Two strictly correlated electrons in a dome-shaped dot with a dome-shaped core

In the continuous plane, two electrons have a density ρ that is the sum of a part ∝ (1 − r²/4) for r < 2, holding 1.5, and a part ∝ (1 − r²/16) for r < 4, holding 0.5. Pairs at distance d repel with w = exp(−d/2)/d. V is the least mean repulsion of any plan, a joint distribution of the two positions with density ρ.

Bounds on the repulsion are rounded outwards (lower ones down, upper ones up). Gaps come from the printed numbers.

The distance is at most r₁ + r₂, with equality on opposite sides of the centre. Its mean is therefore at most ∫rρ = 1.5·(16/15) + 0.5·(32/15) = 8/3, and as w is falling and convex, V ≥ w(∫rρ) ≥ 0.098. Convexity also makes it best to match small radii with large ones, since swapping partners brings two distances closer together whenever one pair has both larger radii. With N(r) the mean number within r, the optimal plan has N(r₁) = t and N(r₂) = 2 − t, for t uniform in (0, 1). The two radii meet at r = 1.22.

To bound its energy, cut t into K equal slices. Since w is convex, a pair's mean repulsion in a slice is at least w at its mean distance (Jensen), and at most the chord of w there, drawn across all distances that the positions' ranges allow (w at the least, if they are unbounded). For K = 5, with the chords from unrounded radii:
t | inner radius | outer radius | mean distance | repulsion ≥ | ≤
0 to 0.2 | 0 to 0.504 | 2.43 to 4.00 | 0.3337 + 3.018 | 0.0558 | 0.0785
0.2 to 0.4 | 0.504 to 0.724 | 1.76 to 2.43 | 0.6194 + 2.002 | 0.1028 | 0.1114
0.4 to 0.6 | 0.724 to 0.904 | 1.55 to 1.76 | 0.816 + 1.65 | 0.1181 | 0.1204
0.6 to 0.8 | 0.904 to 1.07 | 1.38 to 1.55 | 0.98599 + 1.4633 | 0.1199 | 0.1217
0.8 to 1 | 1.07 to 1.22 | 1.22 to 1.38 | 1.1443 + 1.3004 | 0.1204 | 0.1220

Averaging over the slices, with the last upper bound standing for V in gap/V:
K | V ≥ | V ≤ | gap/V | time
1 | 0.098 | 0.289 | 184% | <0.01 s
2 | 0.100 | 0.151 | 49% | <0.01 s
5 | 0.10340 | 0.11080 | 7.1% | <0.01 s
20 | 0.10387 | 0.10434 | 0.45% | 0.03 s
100 | 0.1039085 | 0.1039284 | 0.019% | 0.1 s
500 | 0.10390988 | 0.10391080 | 0.00089% | 0.5 s

The dual certificate is the Kantorovich potential u, with u′(r) = w′(r + f), where f is the partner's radius, and u(∞) = 0. Then u(r₁) + u(r₂) − w(d) is greatest on the plan, where it equals 0.309, so V = ∫ρu − 0.309. Uncertified values:
r | N(r) | f | w(r + f) | u(r) | u(f)
0.11 | 0.010 | 3.71 | 0.039 | 0.306 | 0.042
0.25 | 0.050 | 3.30 | 0.048 | 0.301 | 0.055
0.43 | 0.147 | 2.71 | 0.066 | 0.293 | 0.082
0.62 | 0.298 | 1.94 | 0.109 | 0.279 | 0.138
0.77 | 0.448 | 1.704 | 0.117 | 0.264 | 0.162
0.9 | 0.595 | 1.555 | 0.119 | 0.250 | 0.178
1 | 0.717 | 1.45 | 0.120 | 0.239 | 0.190
1.1 | 0.843 | 1.35 | 0.120 | 0.228 | 0.201
1.3 | 1.100 | 1.145 | 0.120 | 0.206 | 0.223
1.5 | 1.344 | 0.951 | 0.120 | 0.184 | 0.244
1.8 | 1.628 | 0.697 | 0.115 | 0.152 | 0.271
2.7 | 1.852 | 0.432 | 0.067 | 0.083 | 0.293